Which orbitals give the best lower bound from a few operators: 6 electrons in 5 orbitals of piperidine with its N–H13 bond stretched to 1.40 Å

Piperidine (C₅H₁₁N, SMILES C1CCNCC1, with its heavy atoms numbered from the left), with its N–H13 bond stretched from 1.02 to 1.40 Å. Bond lengths in Å: C3–N 1.45. We keep 6 electrons in 5 atom-centred combinations of RHF/6-31G orbitals, and freeze the other 42. They are 1 = sp(C3→N), 2 = sp(N→C3), 3 = sp(N), 4 = sp(N→H13), 5 = s(H13).

Let a_p and b_p remove an up and a down electron from orbital p, and E_pq = a_p†a_q + b_p†b_q. Then H = Σ h_pq E_pq + ½ Σ (pq|rs) (E_pq E_rs − δ_qr E_ps) is defined by these rounded integrals, with h_pq = h_qp and (pq|rs) = (qp|rs) = (rs|pq). Any others are set to zero. That can drop small repulsion integrals, apart from their mean field, which we add to h. With that and the rounding, this H is only a model of the active space. Energies are in millihartree.
h11 = −2287, h22 = −3434, h33 = −3129, h44 = −3265, h55 = −2081, h12 = −480, h13 = −84, h14 = −54, h15 = −31, h23 = −151, h24 = −115, h25 = −58, h34 = −119, h35 = −69, h45 = −167
(11|11) = 774, (11|22) = 514, (11|33) = 365, (11|44) = 388, (11|55) = 244, (22|22) = 942, (22|33) = 647, (22|44) = 723, (22|55) = 333, (33|33) = 744, (33|44) = 635, (33|55) = 319, (44|44) = 816, (44|55) = 408, (55|55) = 714
(12|12) = 14, (13|13) = 8, (14|14) = 5, (23|23) = 57, (24|24) = 73, (25|25) = 3, (34|34) = 61, (35|35) = 3, (45|45) = 11
(11|12) = 19, (11|13) = −32, (11|14) = −18, (11|15) = −10, (11|23) = 22, (11|24) = 7, (11|25) = 9, (11|34) = −15, (11|35) = 3, (11|45) = −6, (22|12) = 11, (22|14) = 5, (22|15) = −2, (22|23) = 37, (22|24) = 13, (22|25) = 13, (22|34) = −13, (22|35) = 8, (22|45) = −31, (33|12) = −9, (33|13) = 23, (33|14) = 12, (33|23) = 35, (33|24) = −26, (33|25) = 8, (33|34) = 24, (33|35) = 13, (33|45) = −22, (44|12) = −8, (44|13) = 13, (44|14) = 20, (44|24) = 30, (44|25) = 6, (44|34) = 41, (44|35) = 5, (44|45) = −18, (55|12) = 2, (55|13) = 3, (55|14) = 14, (55|15) = 2, (55|23) = −9, (55|24) = 25, (55|25) = −7, (55|34) = 31, (55|35) = −12, (55|45) = 6
(12|13) = −3, (12|14) = −2, (12|23) = 3, (12|24) = 3, (12|34) = −6, (12|45) = 2, (13|24) = −6, (13|34) = 5, (14|23) = −5, (14|34) = 7, (15|24) = 2, (23|24) = −8, (23|25) = 2, (23|34) = −9, (23|35) = 3, (23|45) = −4, (24|25) = −6, (24|34) = 13, (24|35) = −5, (24|45) = 6, (25|34) = −5, (34|35) = −3, (34|45) = 4

E₀ is the lowest energy of this finite-basis H for 6 electrons with total spin 0. ⟨H⟩ is linear in the moments γ_pq = ⟨E_pq⟩ and Γ(pq|rs) = ⟨E_pq E_rs⟩ − δ_qr γ_ps, the spin-free one- and two-electron reduced density matrices (RDMs). As H is real, we can take the state to be real, with γ_pq = γ_qp and Γ(pq|rs) = Γ(rs|pq) = Γ(qp|sr). Minimizing ⟨H⟩ over all values of the moments that meet a chosen set of necessary conditions is a semidefinite program, and gives a lower bound (the variational 2-RDM method, or bootstrap).

Our operators are the excitations E_pq, the triplet excitations M_pq = √6 b_p†a_q, the singlet pairs S_pq = b_q a_p + b_p a_q, the triplet pairs T_pq = √6 a_q a_p, the hole pairs S† and T†, and c_p = √2 a_p and c†. The square roots only clear fractions. Averaging a state over all directions of its spin leaves γ and Γ unchanged, so we always do so, for trial states too. Then γ and Γ determine the averages of our operators' products. Normal ordering gives
⟨S_pq†S_rs⟩ = Γ(pr|qs) + Γ(ps|qr)
⟨T_pq†T_rs⟩ = Γ(pr|qs) − Γ(ps|qr)
For holes, add 2δ_pq w_rs + 2δ_rs w_pq − δ_ps w_rq − δ_rq w_ps to each Γ(pq|rs), where w = δ − γ.

The N-representability conditions that we impose are:
- Sum rules, two for the number of electrons and one for the total spin: Σ γ_pp = 6, Σ_r Γ(pq|rr) = 5γ_pq and Σ_r Γ(pr|rq) = −γ_pq.
- Box bounds: 0 ≤ γ_pp ≤ 2, 0 ≤ Γ(pp|qq) ≤ 4, and any other γ is within ±1 and Γ within ±2.
- ⟨A†A⟩ ≥ 0 for each single operator A above.
- The square O†O has ⟨O†O⟩ ≥ 0 for every real combination O of the operators in a chosen basis, so that their moment matrix ⟨A†B⟩ is positive semidefinite. It has a block for each type of operator, and the constant 1 counts as type E. Complete blocks give the P (S, T), Q (S†, T†) and G (E, M) conditions.

This H is small enough to diagonalize, so we do that first. To make a trial state, we take the main kets of the exact lowest state, and optimize and round their amplitudes. This trial state, which we don't normalize, gives an upper bound. In its kets, pq creates the singlet pair a_p†b_q† + a_q†b_p†, and pp creates a_p†b_p†.
ψ = 100|12 33 45⟩ + 97|22 33 45⟩ + 79|12 33 44⟩ + 71|22 33 44⟩ + 69|11 33 45⟩ + 68|22 33 55⟩ + 62|11 33 44⟩ + 59|12 33 55⟩ + 36|11 33 55⟩ − 8|15 22 33⟩ − 6|14 22 33⟩ − 5|12 44 55⟩ − 5|22 44 55⟩ + 4|11 25 33⟩ + 4|15 24 33⟩ − 4|15 33 44⟩ − 4|25 33 44⟩ − 3|11 22 44⟩ − 3|11 22 45⟩ + 3|11 24 33⟩ − 3|11 44 55⟩ − 3|12 35 44⟩ − 3|22 35 44⟩ − 3|33 44 55⟩ − 2|11 23 45⟩ − 2|11 23 55⟩ − 2|11 34 55⟩ − 2|11 35 44⟩ − 2|12 34 55⟩ − 2|22 34 55⟩
Its energy is U ≈ −11376.536, and its correlation energy, counted from the determinant of its most occupied natural orbitals, is 53. The orbitals hold 0.86, 1.14, 2.00, 1.08 and 0.92 electrons. By the gap we mean U minus the lower bound, and by a gain or loss a rise or fall of the lower bound. We also solve with complete blocks beforehand, and use that bound and E₀ to judge our progress and decide when to stop.

We start with these operators in the basis:
Complete blocks: E, M
The bound is then −11387.94.

A complete block is the same condition in any orbitals, but a few operators are not, and nor are the box bounds. We add up to 15 operators in these orbitals, and then start again in localized orbitals that span the same space. To set that budget, we made a first run in each set of orbitals, not shown here. Each could go past 15 operators while its gap was still large, but had to stop once it had 27 or more. They added 17 and 15 respectively. We took the smallest number, but at least 15. At each step we look for single operators or small groups that would rule out the current minimizer, and shortlist them, mainly by cheap estimates that use ψ. We try each candidate by solving again, and keep the one that raises the bound most per operator. Those that we show or work through are picked afterwards: the winner, and a sample that favours large gains and violations. Choices are made before rounding, and ties or very near ties are broken arbitrarily. Gains, losses and computed bounds follow from the rounded gaps, so a very small gain or loss shows as zero. Moments, matrix entries, weights and other diagnostics are each rounded from unrounded values, so they can disagree in the last digits, or show as zero when small. Numbers are computed in floating point unless they are called proved. Proved bounds are rounded outwards, and the windows between them come from the printed numbers, as do percentages. By the minimizer we mean the optimal moments, taken near their analytic centre if they aren't unique.

In tables, O combines the new operators, and perhaps some already in the basis, so that its square has a negative average at the minimizer.

Steps 1 to 4, showing only what we keep:
step | gap | add | O | ⟨O†O⟩ | in ψ | gain
1 | 11.40 | S22†, S33†, S44† | S33† + 0.4 S44† + 0.3 S22† | −0.13 | 0.091 | 4.04
2 | 7.36 | S12† | S22† + 0.7 S12† + 0.3 S44† | −0.034 | 0.044 | 1.09
3 | 6.27 | S23† | S23† + 0.6 S33† + 0.2 S44† | −0.012 | 0.014 | 0.77
4 | 5.50 | S45† | S44† + 0.9 S33† + 0.6 S45† + 0.2 S22† | −0.029 | 0.026 | 0.49

The dual solution is a certificate: it writes ⟨H⟩ as the bound plus nonnegative terms, such as weighted squares. A term's slack is its value in ψ, so the slacks add up to the gap and show where the bound, or ψ, falls short. In a tight certificate, an operator's square can therefore have a large weight only if the operator nearly annihilates ψ. A certificate's split into squares isn't unique, so squares that we quote in different places can come from different splits. If a square averages to −v at the minimizer, forcing it up to zero should raise the bound by about kv²/2, where k is its stiffness. A new operator often gains more than that, since it allows other squares too. One extra solve gives the stiffness of every square: 1/k = gᵀ(∇²Φ)⁻¹g, where g is the gradient of that average with respect to the independent moments, and Φ = −μ Σ log det is the interior-point solver's barrier, summed over the blocks and scalar inequalities, at the central path's point with μ = gap/200.

Step 5. The gap is 5.01. We try 22 candidates, and show 8.
Slack in each block or other part of the certificate, leaving out any that rounds to zero: E 3.0, M 1.3, S† 0.7.
Terms with most slack, taking at most one from each block: the square of E42 + 0.94 E55 − 0.78 E41 − 2.55 + … with weight 41 has 1.1; the square of S33† + 0.73 S22† + 0.71 S23† + 0.57 S44† + … with weight 48 has 0.7.
The off-diagonal moments that lower the minimizer's energy most, relative to ψ, are Γ(24|24) = −0.036 (−0.003 in ψ; coefficient 73 in ⟨H⟩, counting every term with this moment), γ24 = 0.052 (0.048 in ψ; coefficient −230 in ⟨H⟩) and γ23 = −0.0050 (−0.0071 in ψ; coefficient −302 in ⟨H⟩).
add | lowest eigenvector of the enlarged matrix | eigenvalue −v | eigenvector's square in ψ | k | kv²/2 | gain
S11, S12, S44 | 0.8 S11 − 0.6 S12 + 0.08 S44 | −0.0015 | 0.010 | 7600 | 0.01 | 0.01
S11†, S15†, S55† | 0.6 S55† + 0.5 S33† + 0.4 S11† + 0.3 S12† + … | −0.040 | 0.0074 | 510 | 0.41 | 0.83
S11†, S55† | 0.6 S55† + 0.5 S33† + 0.4 S11† + 0.4 S12† + … | −0.036 | 0.0077 | 480 | 0.31 | 0.66
S14† | 0.6 S44† − 0.6 S33† + 0.4 S22† − 0.1 S14† + … | −0.0062 | 0.0044 | 9500 | 0.18 | 0.22
S55† | 0.7 S33† + 0.6 S55† + 0.4 S45† + 0.3 S22† + … | −0.024 | 0.0058 | 450 | 0.13 | 0.28
T12†, T25†, T45† | 0.8 T45† − 0.6 T12† + 0.04 T25† | −0.0083 | 0.0013 | 8000 | 0.28 | 0.23
T24†, T45† | T45† − 0.07 T24† | −0.0012 | 0.0022 | 12000 | 0.01 | 0.01
T34†, T35† | 0.7 T34† − 0.7 T35† | −0.0015 | 0.0019 | 3600 | <0.01 | 0.01
We keep S11† and S55†. The operator S11† + 1.2 S12† puts an electron into the bonding combination of sp(C3→N) and sp(N→C3), φ1 + 1.2φ2 (where φ_p is orbital p), which already holds 1.98 electrons. So its square averages to only 0.057 in ψ, against 1.1 for S11† alone. The new certificate has S11† in the square of S12† + 0.65 S22† + 0.6 S11† + 0.39 S33† + …, with weight 34.

Step 6. The gap is 4.35. We try 19 candidates, and show 8.
(a) The minimizer has Γ(14|25) = 0.032 (0.008 in ψ; coefficient 0 in ⟨H⟩) and γ55 = 0.922 (0.917 in ψ). For A = T45†, B = T12† and C = T25†,
⟨A†A⟩ = 6 − 3γ44 − 3γ55 + Γ(44|55) − Γ(45|54) = 0.005
⟨A†B⟩ = Γ(14|25) − Γ(15|24) = 0.0085, ⟨B†B⟩ = 6 − 3γ11 − 3γ22 + Γ(11|22) − Γ(12|21) = 0.002
⟨A†C⟩ = −3γ24 + Γ(24|55) − Γ(25|54) = −0.10, ⟨B†C⟩ = 3γ15 + Γ(12|25) − Γ(15|22) = −0.04, ⟨C†C⟩ = 6 − 3γ22 − 3γ55 + Γ(22|55) − Γ(25|52) = 1.41
So O = A − 0.8B + 0.05C has ⟨O†O⟩ = −0.011, against 0.0021 in ψ.
Adding T12†, T25† and T45† would give the enlarged matrix the lowest eigenvalue −0.0064, whose eigenvector's square has stiffness 10000, which suggests a gain of 0.20. They gain 0.20.
(b) The minimizer has Γ(34|35) = 0.046 (0.033 in ψ; coefficient −6 in ⟨H⟩) and Γ(23|43) = 0.021 (0.000 in ψ; coefficient −18 in ⟨H⟩). For A = S33†, B = S44†, C = S45† and D = S24†,
⟨A†A⟩ = 4 − 4γ33 + 2Γ(33|33) = 0.0102
⟨A†B⟩ = 2Γ(34|34) = −0.0533, ⟨B†B⟩ = 4 − 4γ44 + 2Γ(44|44) = 0.513
⟨A†C⟩ = 2Γ(34|35) = 0.0914, ⟨B†C⟩ = −2γ45 + 2Γ(44|45) = −0.817, ⟨C†C⟩ = 2 − γ44 − γ55 + Γ(44|55) + Γ(45|54) = 1.324
⟨A†D⟩ = 2Γ(23|43) = 0.041, ⟨B†D⟩ = −2γ24 + 2Γ(24|44) = −0.043, ⟨C†D⟩ = −γ25 + Γ(24|45) + Γ(25|44) = 0.005, ⟨D†D⟩ = 2 − γ22 − γ44 + Γ(22|44) + Γ(24|42) = 0.34
So O = A − 0.6B − 0.46C − 0.2D has ⟨O†O⟩ = −0.0083, against 0.011 in ψ.
Adding S24† would give eigenvalue −0.010 and stiffness 3800, so we expect 0.19. It gains 0.21.
Gains from other candidates: S14† → 0.14; S15† → 0.17; S35† → 0.07; T12† and T45† → 0.13; T14† and T45† → 0.01; T25† and T45† → 0.04.
We keep S24†, which puts a singlet pair into sp(N→C3) and sp(N→H13).

Step 7. The gap is 4.14. We try 19 candidates, and show 9.
add | eigenvector | −v | in ψ | k | kv²/2 | gain
S13† | 0.6 S13† + 0.5 S33† + 0.4 S45† + 0.3 S44† + … | −0.0030 | 0.0027 | 12000 | 0.05 | 0.18
S13†, S15†, S25† | 0.6 S33† + 0.5 S13† − 0.4 S25† − 0.3 S15† + … | −0.0064 | 0.0041 | 5500 | 0.11 | 0.27
S14† | 0.6 S33† − 0.5 S24† + 0.5 S23† − 0.3 S14† + … | −0.0033 | 0.0049 | 4900 | 0.03 | 0.06
S15† | 0.7 S33† + 0.4 S23† + 0.4 S44† − 0.09 S15† + … | −0.00070 | 0.0036 | 40000 | 0.01 | 0.03
S34† | 0.7 S34† + 0.4 S22† + 0.4 S12† + 0.3 S33† + … | −0.0048 | 0.0019 | 6700 | 0.08 | 0.10
T12†, T25†, T45† | 0.8 T45† − 0.6 T12† + 0.04 T25† | −0.0049 | 0.0012 | 10000 | 0.12 | 0.13
T12†, T45† | 0.8 T12† − 0.6 T45† | −0.0035 | 0.0026 | 9400 | 0.06 | 0.06
T14†, T45† | T45† + 0.06 T14† | −0.0011 | 0.0023 | 18000 | 0.01 | 0.01
T15†, T45† | T45† − 0.06 T15† | −0.0019 | 0.0019 | 19000 | 0.03 | 0.03
We keep S13†, which puts a singlet pair into sp(C3→N) and sp(N). Since S13† puts an electron into the nearly full sp(N), it nearly annihilates ψ, and its square averages to only 0.0015 there. The new certificate has S13† in the square of S33† + 0.46 S13† + 0.4 S23† − 0.06 S24† + …, with weight 121, and its cross terms with S13† supply −6.3 of the coefficient −12 of Γ(12|34) in ⟨H⟩.

Step 8. The gap is 3.96. We try 14 candidates, and show 8.
(a) The minimizer has Γ(23|24) = −0.009 (0.000 in ψ; coefficient −16 in ⟨H⟩). For A = S34†, B = S22† and C = S12†,
⟨A†A⟩ = 2 − γ33 − γ44 + Γ(33|44) + Γ(34|43) = 0.0007
⟨A†B⟩ = 2Γ(23|24) = −0.0171, ⟨B†B⟩ = 4 − 4γ22 + 2Γ(22|22) = 0.576
⟨A†C⟩ = Γ(13|24) + Γ(14|23) = 0.0139, ⟨B†C⟩ = −2γ12 + 2Γ(12|22) = −0.810, ⟨C†C⟩ = 2 − γ11 − γ22 + Γ(11|22) + Γ(12|21) = 1.151
So O = A + 0.6B + 0.4C has ⟨O†O⟩ = −0.0060, against 0.0026 in ψ.
Adding S34† would give eigenvalue −0.0048 and stiffness 6000, so we expect 0.07. It gains 0.09.
(b) The minimizer has γ55 = 0.921 (0.917 in ψ). For A = T45† and B = T25†,
⟨A†A⟩ = 6 − 3γ44 − 3γ55 + Γ(44|55) − Γ(45|54) = 0.0048
⟨A†B⟩ = −3γ24 + Γ(24|55) − Γ(25|54) = −0.100, ⟨B†B⟩ = 6 − 3γ22 − 3γ55 + Γ(22|55) − Γ(25|52) = 1.41
So O = A + 0.07B has ⟨O†O⟩ = −0.0023, against 0.0013 in ψ.
Adding T25† and T45† would give eigenvalue −0.0022 and stiffness 22000, so we expect 0.05. They gain 0.06.
(c) The minimizer has Γ(14|25) = 0.029 (0.008 in ψ; coefficient 0 in ⟨H⟩) and γ55 = 0.921 (0.917 in ψ). For A = T45†, B = T12† and C = T25†,
⟨A†A⟩ = 6 − 3γ44 − 3γ55 + Γ(44|55) − Γ(45|54) = 0.0048
⟨A†B⟩ = Γ(14|25) − Γ(15|24) = 0.0067, ⟨B†B⟩ = 6 − 3γ11 − 3γ22 + Γ(11|22) − Γ(12|21) = 0.003
⟨A†C⟩ = −3γ24 + Γ(24|55) − Γ(25|54) = −0.100, ⟨B†C⟩ = 3γ15 + Γ(12|25) − Γ(15|22) = −0.04, ⟨C†C⟩ = 6 − 3γ22 − 3γ55 + Γ(22|55) − Γ(25|52) = 1.41
So O = A − 0.6B + 0.05C has ⟨O†O⟩ = −0.0062, against 0.0016 in ψ.
Adding T12†, T25† and T45† would give eigenvalue −0.0047 and stiffness 12000, so we expect 0.13. They gain 0.16.
Gains from other candidates: S14† → 0.04; S15† → 0.02; S35† → 0.05; T12†, T14† and T45† → 0.09; T14† and T45† → 0.01.
We keep S34†, which puts a singlet pair into sp(N) and sp(N→H13). Since S34† puts an electron into the nearly full sp(N), it nearly annihilates ψ, and its square averages to only 0.0010 there. The new certificate has S34† in the square of S34† + 0.88 S44† + 0.65 S22† + 0.65 S45† + …, with weight 15, and its cross terms with S34† supply 53 of the coefficient 82 of Γ(34|44) in ⟨H⟩.

Step 9. The gap is 3.87. We try 15 candidates, and show 12.
(a) The minimizer has Γ(14|25) = 0.030 (0.008 in ψ; coefficient 0 in ⟨H⟩) and γ55 = 0.921 (0.917 in ψ). For A = T45†, B = T12†, C = T25† and D = T14†,
⟨A†A⟩ = 6 − 3γ44 − 3γ55 + Γ(44|55) − Γ(45|54) = 0.0050
⟨A†B⟩ = Γ(14|25) − Γ(15|24) = 0.0075, ⟨B†B⟩ = 6 − 3γ11 − 3γ22 + Γ(11|22) − Γ(12|21) = 0.003
⟨A†C⟩ = −3γ24 + Γ(24|55) − Γ(25|54) = −0.099, ⟨B†C⟩ = 3γ15 + Γ(12|25) − Γ(15|22) = −0.038, ⟨C†C⟩ = 6 − 3γ22 − 3γ55 + Γ(22|55) − Γ(25|52) = 1.41
⟨A†D⟩ = 3γ15 + Γ(14|45) − Γ(15|44) = −0.095, ⟨B†D⟩ = −3γ24 + Γ(11|24) − Γ(12|41) = −0.051, ⟨C†D⟩ = Γ(12|45) − Γ(15|42) = 1.44, ⟨D†D⟩ = 6 − 3γ11 − 3γ44 + Γ(11|44) − Γ(14|41) = 1.58
So O = A − 0.8B + 0.16C − 0.1D has ⟨O†O⟩ = −0.010, against 0.0012 in ψ.
Adding T12†, T14†, T25† and T45† would give eigenvalue −0.0062 and stiffness 11000, so we expect 0.21. They gain 0.23.
(b) The minimizer has Γ(14|25) = 0.030 (0.008 in ψ; coefficient 0 in ⟨H⟩). For A = T12† and B = T45†,
⟨A†A⟩ = 6 − 3γ11 − 3γ22 + Γ(11|22) − Γ(12|21) = 0.0027
⟨A†B⟩ = Γ(14|25) − Γ(15|24) = 0.0075, ⟨B†B⟩ = 6 − 3γ44 − 3γ55 + Γ(44|55) − Γ(45|54) = 0.005
So O = A − 0.9B has ⟨O†O⟩ = −0.0068, against 0.0050 in ψ.
Adding T12† and T45† would give eigenvalue −0.0038 and stiffness 9700, so we expect 0.07. They gain 0.07.
(c) The minimizer has γ55 = 0.921 (0.917 in ψ). For A = T45† and B = T15†,
⟨A†A⟩ = 6 − 3γ44 − 3γ55 + Γ(44|55) − Γ(45|54) = 0.0050
⟨A†B⟩ = −3γ14 + Γ(14|55) − Γ(15|54) = 0.107, ⟨B†B⟩ = 6 − 3γ11 − 3γ55 + Γ(11|55) − Γ(15|51) = 1.81
So O = A − 0.06B has ⟨O†O⟩ = −0.0013, against 0.0019 in ψ.
Adding T15† and T45† would give eigenvalue −0.0014 and stiffness 19000, so we expect 0.02. They gain 0.02.
Gains from other candidates: S11, S12, S45 and S55 → 0.09; S14† → 0.02; S14†, S15† and S25† → 0.14; S15† and S25† → 0.07; S25† → 0.04; T12†, T14† and T45† → 0.09; T12†, T25† and T45† → 0.15; T14† and T45† → 0.00; T25† and T45† → 0.03.
We keep T12†, T14†, T25† and T45†.

At step 8 we also tried adding many operators at once and pruning them, but got no better small group. With 15 operators added, the bound is −11380.18 and the gap is 3.64.

The sum-of-squares certificate for the conditions that we chose, rounded to rational numbers and verified in exact arithmetic, proves E₀ ≥ −11380.18. These are some of its main squares:
weight | operator | slack
381 | E11 + 0.46 E21 − 0.34 E12 − 0.89 + … | 0.36
221 | E22 − 0.47 E21 − 0.36 E55 − 0.56 + … | 0.33
128 | M22 + 0.51 M44 + 0.47 M11 + 0.42 M55 + … | 0.16
The operator E11 − 0.9 E12 takes an electron from the antibonding combination of sp(C3→N) and sp(N→C3), φ1 − 0.9φ2, which holds only 0.02 electrons. So its square averages to only 0.057 in ψ, against 1.2 for E11 alone.

With the trial state, we have proved −11380.18 ≤ E₀ ≤ −11376.53, a window of 3.65, or 6.9% of ψ's correlation energy. Our earlier diagonalization gave E₀ ≈ −11377.13, so the lower bound is off by 3.05 and the upper by 0.60.

Now take localized orbitals. In terms of the first set of orbitals χ, they are:
1 = σ(C3–N) ≈ 0.65χ1 + 0.76χ2
2 = sp(N) ≈ χ3
3 = σ(N–H13) ≈ 0.74χ4 + 0.67χ5
4 = σ*(N–H13) ≈ 0.67χ4 − 0.74χ5
5 = σ*(C3–N) ≈ 0.76χ1 − 0.65χ2
The integrals are rounded afresh, so E₀ may change a little:
h11 = −3420, h22 = −3131, h33 = −2891, h44 = −2452, h55 = −2300, h12 = −166, h13 = −159, h14 = −21, h15 = 495, h23 = −127, h24 = −35, h25 = 39, h34 = −572, h35 = 12, h45 = −18
(11|11) = 744, (11|22) = 517, (11|33) = 432, (11|44) = 440, (11|55) = 668, (22|22) = 745, (22|33) = 468, (22|44) = 485, (22|55) = 495, (33|33) = 589, (33|44) = 575, (33|55) = 404, (44|44) = 603, (44|55) = 416, (55|55) = 658
(12|12) = 34, (13|13) = 25, (14|14) = 24, (15|15) = 169, (23|23) = 31, (24|24) = 32, (25|25) = 30, (34|34) = 179, (35|35) = 17, (45|45) = 20
(11|12) = 14, (11|13) = 12, (11|14) = −4, (11|15) = −59, (11|23) = −11, (11|24) = −15, (11|25) = −34, (11|34) = 138, (11|35) = −27, (11|45) = 4, (22|12) = 40, (22|13) = 3, (22|14) = −12, (22|15) = −140, (22|23) = 24, (22|24) = 9, (22|25) = −6, (22|34) = 159, (22|35) = 16, (22|45) = 31, (33|12) = −2, (33|13) = 34, (33|14) = 28, (33|15) = −97, (33|23) = 28, (33|24) = 28, (33|25) = 11, (33|34) = 29, (33|45) = −5, (44|12) = 4, (44|13) = 25, (44|14) = 21, (44|15) = −111, (44|23) = 21, (44|24) = 23, (44|25) = 7, (44|34) = 22, (44|35) = 5, (44|45) = 2, (55|12) = 9, (55|13) = 4, (55|14) = −7, (55|15) = −21, (55|23) = −4, (55|24) = −9, (55|25) = −28, (55|34) = 130, (55|35) = −22, (55|45) = 8
(12|13) = −6, (12|14) = −7, (12|15) = −15, (12|24) = −4, (12|25) = −25, (12|34) = 7, (12|35) = 2, (12|45) = 4, (13|14) = 22, (13|15) = −17, (13|23) = 5, (13|24) = 8, (13|25) = 3, (13|34) = 11, (13|35) = −14, (13|45) = −17, (14|15) = −5, (14|23) = 7, (14|24) = 11, (14|25) = 4, (14|34) = −2, (14|35) = −14, (14|45) = −19, (15|23) = −2, (15|25) = −6, (15|34) = −61, (15|35) = −11, (15|45) = −9, (23|24) = 29, (23|25) = 7, (23|34) = 7, (23|35) = 2, (23|45) = −2, (24|25) = 8, (24|45) = −5, (25|35) = 4, (34|35) = −5, (34|45) = 11, (35|45) = 16

As before, we first diagonalize H, solve with complete blocks, and make a trial state:
ψ = 200|11 22 33⟩ − 35|11 22 44⟩ − 17|22 33 55⟩ − 5|11 33 44⟩ − 3|11 23 44⟩ − 3|11 33 55⟩ − 3|13 22 45⟩ + 3|15 22 34⟩ + 3|22 44 55⟩ − 2|11 22 55⟩ − 2|12 33 55⟩ − 2|13 22 44⟩ − 2|13 22 55⟩ − 2|22 33 44⟩ + |11 22 45⟩ − |11 33 45⟩ + |12 33 44⟩ − |14 25 33⟩
Its energy is U ≈ −11371.009, and its correlation energy, counted from its first ket, is 53. The orbitals hold 1.98, 2.00, 1.94, 0.06 and 0.02 electrons.

With the same starting basis, the bound is −11382.08.

Step 1. The gap is 11.07. We try 22 candidates, and show 10.
Slack by part: single operators 0.5, E 5.0, M 5.6.
Terms with most slack: the square of E45 − 0.66 E14 − 0.65 E33 + 2.43 + … with weight 88 has 2.1; the square of M24 + 0.62 M25 + 0.52 M14 + 0.37 M23 + … with weight 32 has 1.6.
(a) The minimizer has Γ(24|24) = −0.15 (−0.05 in ψ; coefficient 32 in ⟨H⟩) and Γ(23|23) = −0.009 (0.009 in ψ; coefficient 31 in ⟨H⟩). For A = S22†, B = S33†, C = S44† and D = S55†,
⟨A†A⟩ = 4 − 4γ22 + 2Γ(22|22) = 0.01
⟨A†B⟩ = 2Γ(23|23) = −0.018, ⟨B†B⟩ = 4 − 4γ33 + 2Γ(33|33) = 0.12
⟨A†C⟩ = 2Γ(24|24) = −0.31, ⟨B†C⟩ = 2Γ(34|34) = −0.70, ⟨C†C⟩ = 4 − 4γ44 + 2Γ(44|44) = 3.84
⟨A†D⟩ = 2Γ(25|25) = −0.31, ⟨B†D⟩ = 2Γ(35|35) = −0.26, ⟨C†D⟩ = 2Γ(45|45) = 0.02, ⟨D†D⟩ = 4 − 4γ55 + 2Γ(55|55) = 3.94
So O = A + 0.9B + 0.2C + 0.1D has ⟨O†O⟩ = −0.22, against 0.025 in ψ.
Adding S22†, S33†, S44† and S55† would give eigenvalue −0.12 and stiffness 460, so we expect 3.3. They gain 3.61.
(b) The minimizer has γ44 = 0.078 (0.065 in ψ). For A = T24†, B = T14† and C = T35†,
⟨A†A⟩ = 6 − 3γ22 − 3γ44 + Γ(22|44) − Γ(24|42) = 0
⟨A†B⟩ = −3γ12 + Γ(12|44) − Γ(14|42) = −0.016, ⟨B†B⟩ = 6 − 3γ11 − 3γ44 + Γ(11|44) − Γ(14|41) = 0.020
⟨A†C⟩ = Γ(23|45) − Γ(25|43) = −0.005, ⟨B†C⟩ = Γ(13|45) − Γ(15|43) = 0.04, ⟨C†C⟩ = 6 − 3γ33 − 3γ55 + Γ(33|55) − Γ(35|53) = 0.17
So O = A + 0.7B − 0.1C has ⟨O†O⟩ = −0.016, against 0.013 in ψ.
Adding T14†, T24† and T35† would give eigenvalue −0.010 and stiffness 2600, so we expect 0.13. They gain 0.23.
Gains from other candidates: S11, S22 and S55 → 0.91; S11, S33, S44 and S55 → 0.94; S11†, S22†, S33† and S44† → 2.86; S14† and S24† → 0.08; S22† and S55† → 0.57; S33† and S44† → 0.40; T14† and T24† → 0.18; T14†, T24†, T34† and T35† → 0.39.
We keep S22†, S33†, S44† and S55†. The new certificate has S55† in the square of S22† + 0.62 S33† + 0.15 S44† + 0.07 S55†, with weight 63, and its cross terms with S55† supply 17 of the coefficient 30 of Γ(25|25) in ⟨H⟩.

Step 2. The gap is 7.46. We try 23 candidates, and show 6.
Slack by part: single operators 0.2, E 3.9, M 2.7, S† 0.7.
Off the diagonal, the energy is lowered most by Γ(22|34) = −0.015 (0.000 in ψ; coefficient 318 in ⟨H⟩), Γ(15|15) = −0.195 (−0.168 in ψ; coefficient 169 in ⟨H⟩) and Γ(11|34) = −0.015 (0.000 in ψ; coefficient 276 in ⟨H⟩).
add | eigenvector | −v | in ψ | k | kv²/2 | gain
S34, S55 | 0.9 S34 + 0.5 S55 | −0.0058 | 0.012 | 1000 | 0.02 | 0.03
S11† | 0.8 S11† + 0.5 S33† + 0.3 S22† + 0.2 S44† + … | −0.068 | 0.015 | 530 | 1.2 | 2.11
S12† | 0.7 S33† + 0.7 S12† + 0.1 S44† + 0.05 S22† + … | −0.022 | 0.0019 | 950 | 0.23 | 0.31
S34† | 0.7 S22† + 0.7 S34† + 0.04 S55† + … | −0.017 | 0.0062 | 1200 | 0.17 | 0.22
T14†, T24† | 0.9 T24† + 0.5 T14† | −0.0038 | 0.0090 | 3300 | 0.02 | 0.03
T14†, T24†, T25† | 0.7 T24† + 0.6 T25† + 0.4 T14† | −0.0087 | 0.0053 | 4000 | 0.15 | 0.23
We keep S11†, which puts a singlet pair into σ(C3–N). To see why S11† and S55† go together, note that S11†|22 33 55⟩ = S55†|11 22 33⟩. These kets have amplitudes −17 and 200 in ψ, so they cancel in S11† + 0.085 S55†. Its square averages to 0.00042 in ψ, against 0.029 for S11† alone. The new certificate has S11† in the square of S11† + 0.52 S22† + 0.15 S33† + 0.12 S55† + …, with weight 64, and its cross terms with S11† supply 30 of the coefficient 169 of Γ(15|15) in ⟨H⟩.

Step 3. The gap is 5.35. We try 22 candidates, and show 10.
Terms with most slack: the square of E45 − 0.9 E33 − 0.81 E11 + 3.41 + … with weight 42 has 1.2; the square of M11 − 0.95 M24 + 0.64 M55 − 0.63 M25 + … with weight 21 has 0.6.
(a) The minimizer has Γ(14|24) = −0.06 (−0.01 in ψ; coefficient 22 in ⟨H⟩) and Γ(13|23) = −0.006 (0.001 in ψ; coefficient 10 in ⟨H⟩). For A = S12†, B = S33† and C = S44†,
⟨A†A⟩ = 2 − γ11 − γ22 + Γ(11|22) + Γ(12|21) = 0.003
⟨A†B⟩ = 2Γ(13|23) = −0.013, ⟨B†B⟩ = 4 − 4γ33 + 2Γ(33|33) = 0.130
⟨A†C⟩ = 2Γ(14|24) = −0.11, ⟨B†C⟩ = 2Γ(34|34) = −0.70, ⟨C†C⟩ = 4 − 4γ44 + 2Γ(44|44) = 3.85
So O = A + 0.9B + 0.2C has ⟨O†O⟩ = −0.057, against 0.0056 in ψ.
Adding S12† would give eigenvalue −0.033 and stiffness 1400, so we expect 0.76. It gains 0.83.
(b) The minimizer has γ44 = 0.073 (0.065 in ψ) and Γ(22|45) = −0.007 (0.000 in ψ; coefficient 62 in ⟨H⟩). For A = T24†, B = T25† and C = T14†,
⟨A†A⟩ = 6 − 3γ22 − 3γ44 + Γ(22|44) − Γ(24|42) = 0.001
⟨A†B⟩ = −3γ45 + Γ(22|45) − Γ(24|52) = −0.008, ⟨B†B⟩ = 6 − 3γ22 − 3γ55 + Γ(22|55) − Γ(25|52) = 0.009
⟨A†C⟩ = −3γ12 + Γ(12|44) − Γ(14|42) = −0.014, ⟨B†C⟩ = Γ(12|45) − Γ(15|42) = −0.005, ⟨C†C⟩ = 6 − 3γ11 − 3γ44 + Γ(11|44) − Γ(14|41) = 0.04
So O = A + 0.6B + 0.4C has ⟨O†O⟩ = −0.013, against 0.0044 in ψ.
Adding T14†, T24† and T25† would give eigenvalue −0.0088 and stiffness 5300, so we expect 0.21. They gain 0.28.
Gains from other candidates: S11, S22 and S55 → 0.03; S13† → 0.02; S15† → 0.01; S23† → 0.31; S34† → 0.30; T14†, T15† and T24† → 0.18; T24† and T25† → 0.04; T34† and T35† → 0.03.
We keep S12†, which puts a singlet pair into σ(C3–N) and sp(N).

Step 4. The gap is 4.52. We try 22 candidates, and show 10.
Slack by part: single operators 0.24, E 2.59, M 1.34, S† 0.35.
(a) The minimizer has γ44 = 0.071 (0.065 in ψ) and Γ(12|14) = 0.0012 (0.0000 in ψ; coefficient −14 in ⟨H⟩). For A = S11†, B = S24†, C = S55† and D = S44†,
⟨A†A⟩ = 4 − 4γ11 + 2Γ(11|11) = 0.03624
⟨A†B⟩ = 2Γ(12|14) = 0.00236, ⟨B†B⟩ = 2 − γ22 − γ44 + Γ(22|44) + Γ(24|42) = 0.00089
⟨A†C⟩ = 2Γ(15|15) = −0.3605, ⟨B†C⟩ = 2Γ(25|45) = −0.0033, ⟨C†C⟩ = 4 − 4γ55 + 2Γ(55|55) = 3.95
⟨A†D⟩ = 2Γ(14|14) = −0.100, ⟨B†D⟩ = −2γ24 + 2Γ(24|44) = −0.027, ⟨C†D⟩ = 2Γ(45|45) = 0.00, ⟨D†D⟩ = 4 − 4γ44 + 2Γ(44|44) = 3.85
So O = A − B + 0.09C + 0.02D has ⟨O†O⟩ = −0.0013, against 0.0013 in ψ.
Adding S24† would give eigenvalue −0.0010 and stiffness 9500, so we expect less than 0.01. It gains 0.02.
(b) The minimizer has Γ(13|14) = −0.008 (0.000 in ψ; coefficient 44 in ⟨H⟩). For A = S11†, B = S34† and C = S55†,
⟨A†A⟩ = 4 − 4γ11 + 2Γ(11|11) = 0.036
⟨A†B⟩ = 2Γ(13|14) = −0.016, ⟨B†B⟩ = 2 − γ33 − γ44 + Γ(33|44) + Γ(34|43) = 0.003
⟨A†C⟩ = 2Γ(15|15) = −0.36, ⟨B†C⟩ = 2Γ(35|45) = −0.01, ⟨C†C⟩ = 4 − 4γ55 + 2Γ(55|55) = 3.95
So O = A + B + 0.1C has ⟨O†O⟩ = −0.028, against 0.0056 in ψ.
Adding S34† would give eigenvalue −0.021 and stiffness 1000, so we expect 0.22. It gains 0.28.
Gains from other candidates: S11, S34 and S55 → 0.02; S13† → 0.16; S14† → 0.03; S45† → 0.04; T15† and T34† → 0.17; T15†, T34† and T35† → 0.28; T25† and T34† → 0.06; T34† and T35† → 0.04.
We keep S34†, which puts a singlet pair into σ(N–H13) and σ*(N–H13). The new certificate has S34† in the square of S33† + 0.88 S22† + 0.74 S11† + 0.33 S34† + …, with weight 32, and its cross terms with S34† supply 37 of the coefficient 58 of Γ(23|24) in ⟨H⟩.

Step 5. The gap is 4.24. We try 22 candidates, and show 8.
Off the diagonal, the energy is lowered most by Γ(15|22) = 0.011 (0.000 in ψ; coefficient −280 in ⟨H⟩), Γ(22|34) = −0.010 (0.000 in ψ; coefficient 318 in ⟨H⟩), Γ(11|34) = −0.010 (0.000 in ψ; coefficient 276 in ⟨H⟩) and Γ(15|15) = −0.181 (−0.168 in ψ; coefficient 169 in ⟨H⟩).
add | eigenvector | −v | in ψ | k | kv²/2 | gain
S15, S34 | 0.8 S15 − 0.7 S34 | −0.00093 | 0.0039 | 9600 | <0.01 | 0.01
S13† | 0.6 S13† − 0.6 S22† − 0.5 S33† − 0.2 S12† + … | −0.0053 | 0.0037 | 3600 | 0.05 | 0.11
S13†, S45† | 0.7 S22† − 0.7 S13† + 0.2 S12† − 0.09 S11† + … | −0.013 | 0.0025 | 2400 | 0.20 | 0.48
S15† | 0.7 S15† − 0.6 S34† − 0.3 S22† + 0.2 S33† + … | −0.0045 | 0.0024 | 6800 | 0.07 | 0.12
S23† | 0.7 S23† + 0.6 S11† + 0.3 S22† + 0.2 S33† + … | −0.0039 | 0.0023 | 4300 | 0.03 | 0.09
S45† | 0.8 S22† − 0.4 S33† + 0.3 S12† + 0.05 S45† + … | −0.0046 | 0.0026 | 9600 | 0.10 | 0.18
T15†, T34† | 0.7 T15† − 0.7 T34† | −0.0070 | 0.0012 | 7100 | 0.17 | 0.20
T25†, T34† | 0.9 T34† + 0.4 T25† | −0.0018 | 0.0030 | 10000 | 0.02 | 0.07
We keep S13† and S45†. Note that S13†|13 22 45⟩ = −2 S45†|11 22 33⟩ and S13†|15 22 34⟩ = S45†|11 22 33⟩. In ψ, |13 22 45⟩, |15 22 34⟩ and |11 22 33⟩ have amplitudes −3, 3 and 200, so they cancel in S13† − 0.045 S45†. Its square averages to 0.0011 in ψ, against 0.0051 for S13† alone. The new certificate has S45† in the square of S13† − 0.91 S22† − 0.87 S12† − 0.09 S45† + …, with weight 34, and its cross terms with S45† supply 11 of the coefficient 16 of Γ(24|25) in ⟨H⟩.

Step 6. The gap is 3.76. We try 28 candidates, and show 8.
Terms with most slack: the square of E13 + 0.84 E33 + 0.71 E44 − 1.97 + … with weight 48 has 0.9; the square of M11 + 0.72 M55 − 0.71 M33 − 0.56 M34 + … with weight 28 has 0.42; the square of S22† + 0.87 S11† + 0.61 S33† + 0.41 S12† + … with weight 59 has 0.39.
add | eigenvector | −v | in ψ | k | kv²/2 | gain
S15, S34 | 0.8 S15 − 0.7 S34 | −0.0020 | 0.0039 | 6700 | 0.01 | 0.01
S14† | 0.9 S33† + 0.3 S13† + 0.2 S14† + 0.2 S34† + … | −0.00056 | 0.0025 | 62000 | 0.01 | 0.02
S15† | 0.7 S15† − 0.6 S34† + 0.3 S33† − 0.3 S22† + … | −0.0064 | 0.0023 | 4400 | 0.09 | 0.11
S25† | 0.7 S33† − 0.4 S25† − 0.4 S22† − 0.4 S11† + … | −0.00065 | 0.0010 | 19000 | <0.01 | 0.02
T15, T24, T34 | 0.8 T15 − 0.6 T34 + 0.07 T24 | −0.0011 | 0.0039 | 4700 | <0.01 | 0.00
T15, T25, T34 | 0.9 T15 − 0.5 T34 − 0.1 T25 | −0.0011 | 0.0038 | 5200 | <0.01 | 0.00
T15†, T34† | 0.7 T34† − 0.7 T15† | −0.0071 | 0.0012 | 5100 | 0.13 | 0.13
T15†, T34†, T35† | 0.7 T34† − 0.7 T15† − 0.07 T35† | −0.0080 | 0.00080 | 5300 | 0.17 | 0.18
We keep S15†, which puts a singlet pair into σ(C3–N) and σ*(C3–N). The new certificate has S15† in the square of S34† − 0.94 S15† + 0.83 S11† + 0.66 S22† + …, with weight 15, and its cross terms with S15† supply −28 of the coefficient −34 of Γ(13|54) in ⟨H⟩.

Steps 7 and 8, showing only what we keep:
step | gap | add | O | ⟨O†O⟩ | in ψ | gain
7 | 3.65 | S11, S33, S44, S55 | S55 + 0.9 S44 + 0.2 S33 + 0.1 S11 | −0.068 | 0.014 | 0.33
8 | 3.32 | S22 | S55 + 0.8 S44 + 0.16 S33 + 0.1 S11 + 0.06 S22 | −0.013 | 0.0081 | 0.13

With 15 operators added, the bound is −11374.20 and the gap is 3.19.

The sum-of-squares certificate for the conditions that we chose, rounded to rational numbers and verified in exact arithmetic, proves E₀ ≥ −11374.21. These are some of its main squares:
weight | operator | slack
443 | E15 − 0.16 E34 + 0.1 E51 − 0.21 + … | 0.23
233 | E34 + 0.18 E43 − 0.17 E44 + 0.43 + … | 0.20
64 | M34 + 0.57 M44 + 0.48 M33 − 0.19 M11 + … | 0.26
Note that E15|22 33 55⟩ = E51|11 22 33⟩. These kets have amplitudes −17 and 200 in ψ, so they cancel in E15 + 0.085 E51. Its square averages to 0.0044 in ψ, against 0.019 for E15 alone.

With the trial state, we have proved −11374.21 ≤ E₀ ≤ −11371.00, a window of 3.21, or 6.1% of ψ's correlation energy. Our earlier diagonalization gave E₀ ≈ −11371.38, so the lower bound is off by 2.83 and the upper by 0.38.

Each set of orbitals has its own trial state, and complete blocks would leave them gaps of 2.507 and 2.348. So to compare them, we give how far each gap is above that:
operators added, at most | atom-centred orbitals | localized orbitals
0 | 8.89 | 8.72
3 | 4.85 | 8.72
6 | 2.50 | 2.17
9 | 1.63 | 1.41
12 | 1.36 | 1.30
15 | 1.13 | 0.84